Closed-form bounds for a C₁₇H₁₃ radical with three hexagons in the Hubbard model

The molecule is C₁₇H₁₃, with the SMILES [CH2]c1c2ccccc2c(C=C)c2ccccc12. Its 17 carbons, numbered in that order, have one π orbital each, and the 19 bonds are 1–2–…–11, 12–13–14–15–16–17, 2–17, 3–8, 9–12 and 12–17. The Hamiltonian is H = −t Σ hᵢⱼ + U Σ nᵢ↑nᵢ↓, where hᵢⱼ = Σσ (c†ᵢσ cⱼσ + h.c.) hops along a bond. Here t = 1 and U = 3, so energies are in units of t.

We bracket E₀, the lowest energy of this finite lattice model with 17 π electrons, from the bond graph and its spectrum. Working figures are rounded, while bounds come from interval arithmetic.

Bounds are rounded outwards (lower ones down, upper ones up), and working figures to the nearest. Gaps and percentages come from the printed bounds.

The graph is bipartite, with the nine atoms 1, 3, 5, 7, 9, 11, 13, 15 and 17 on one sublattice and eight on the other, so by Lieb's theorem the ground state has spin 1/2. Its adjacency matrix A has one zero eigenvalue, and the others are ±x, where y = x² solves y⁸ − 19y⁷ + 144y⁶ − 568y⁵ + 1273y⁴ − 1659y³ + 1230y² − 474y + 72 = 0. So x = 2.508, 2, 1.732, 1.515, 1 (three times) and 0.645. Dropping the repulsion gives E₀ ≥ −2Σx ≥ −22.800.

At half filling the repulsion equals 1.5Σ(nᵢ − 1)². Shared equally among each atom's bonds, it leaves 19 dimers, whose lowest states are singlets at w/2 − √(w²/4 + 4), with w the mean of 3/degree over the two ends.

degrees | bonds | w | energy ≥
1 and 2 | 1 | 9/4 | −1.1697
1 and 3 | 1 | 2 | −1.2361
2 and 2 | 6 | 3/2 | −1.3861
2 and 3 | 5 | 5/4 | −1.4704
3 and 3 | 6 | 1 | −1.5616

These add up to −27.4440, worse than dropping the repulsion. Give each atom all of its repulsion and half of each hop. Its d neighbours act as one orbital with hopping √d/2, so that star's lowest energy is 0.75 − √(0.5625 + d). With two of degree 1, nine of degree 2 and six of degree 3, E₀ ≥ −2×0.5000 − 9×0.8508 − 6×1.1375 = −15.4822.

Langer and Mattis's bound splits H − 12.75 by spin, into two copies of Tσ + 0.75Σsᵢ(nᵢσ − ½), where Tσ is one spin's hopping and sᵢ = 2nᵢ,−σ − 1 = ±1 is conserved. With s the diagonal matrix of those signs, each is at least −½tr√(A² + 0.5625 − 0.75(As + sA)). Changing sign on one sublattice reverses only the last term, so by concavity it can be dropped:
E₀ ≥ 12.75 − tr√(A² + 0.5625) ≈ 12.75 − 2(2.618 + 2.136 + 1.887 + 1.690 + 3×1.250 + 0.989) − 0.75 = −14.140, and the certified bound is E₀ ≥ −14.141.

For upper bounds, let the two spins fill the negative levels of −A with opposite staggered potentials ±Δ. At Δ = 0.9, with ω = √(x² + Δ²), each eigenvalue ±x contributes −x²/ω to the hopping energy and Δ/ω to the total staggered moment.

x | eigenvalues | ω | x²/ω | Δ/ω
2.508 | 2 | 2.665 | 2.360 | 0.338
2.000 | 2 | 2.193 | 1.824 | 0.410
1.732 | 2 | 1.952 | 1.537 | 0.461
1.515 | 2 | 1.762 | 1.303 | 0.511
1.000 | 6 | 1.345 | 0.743 | 0.669
0.645 | 2 | 1.107 | 0.376 | 0.813
0.000 | 1 | 0.900 | 0.000 | 1.000

The hopping energy is −19.258, and the moment per atom is m = 0.5929. Each atom's double occupancy is (1 − mᵢ²)/4, and uneven moments only lower the total, so this spin-density wave's repulsion is at most 12.75(1 − m²) ≈ 8.268, and E₀ ≤ −10.990. A self-consistent unrestricted determinant reaches −11.063, with |n↑ − n↓| = 0.80 (1), 0.77 (11), 0.61 (10), 0.59 (7, 13), 0.58 (4, 16), 0.57 (5, 6, 14, 15), 0.53 (9), 0.51 (2), 0.48 (3, 17) and 0.47 (8, 12) on the atoms in brackets.

A product of singlets puts the six-electron ground state on the hexagons {3, 4, 5, 6, 7, 8} and {12, 13, 14, 15, 16, 17} (at most −4.4333 each) and the two-electron one on 1–2 and 10–11 (1.5 − √6.25 = −1.0000 each), and leaves one electron on atom 9. The other five bonds average to zero, so E₀ ≤ −10.866.

With the unrestricted determinant, −14.141 ≤ E₀ ≤ −11.063, a gap of 28% of that state's binding energy from separate atoms. Redoing the closed-form constructions at other U gives:

U | E₀ ≥ | ≤ spin-density wave | ≤ product of singlets | gap to the best of these
0.5 | −20.904 | −20.681 | −18.081 | 1.1%
1 | −19.211 | −18.573 | −16.325 | 3.4%
2 | −16.374 | −14.425 | −13.290 | 14%
4 | −12.368 | −8.710 | −8.994 | 38%
8 | −8.001 | −4.636 | −5.040 | 59%
16 | −4.501 | −2.360 | −2.613 | 72%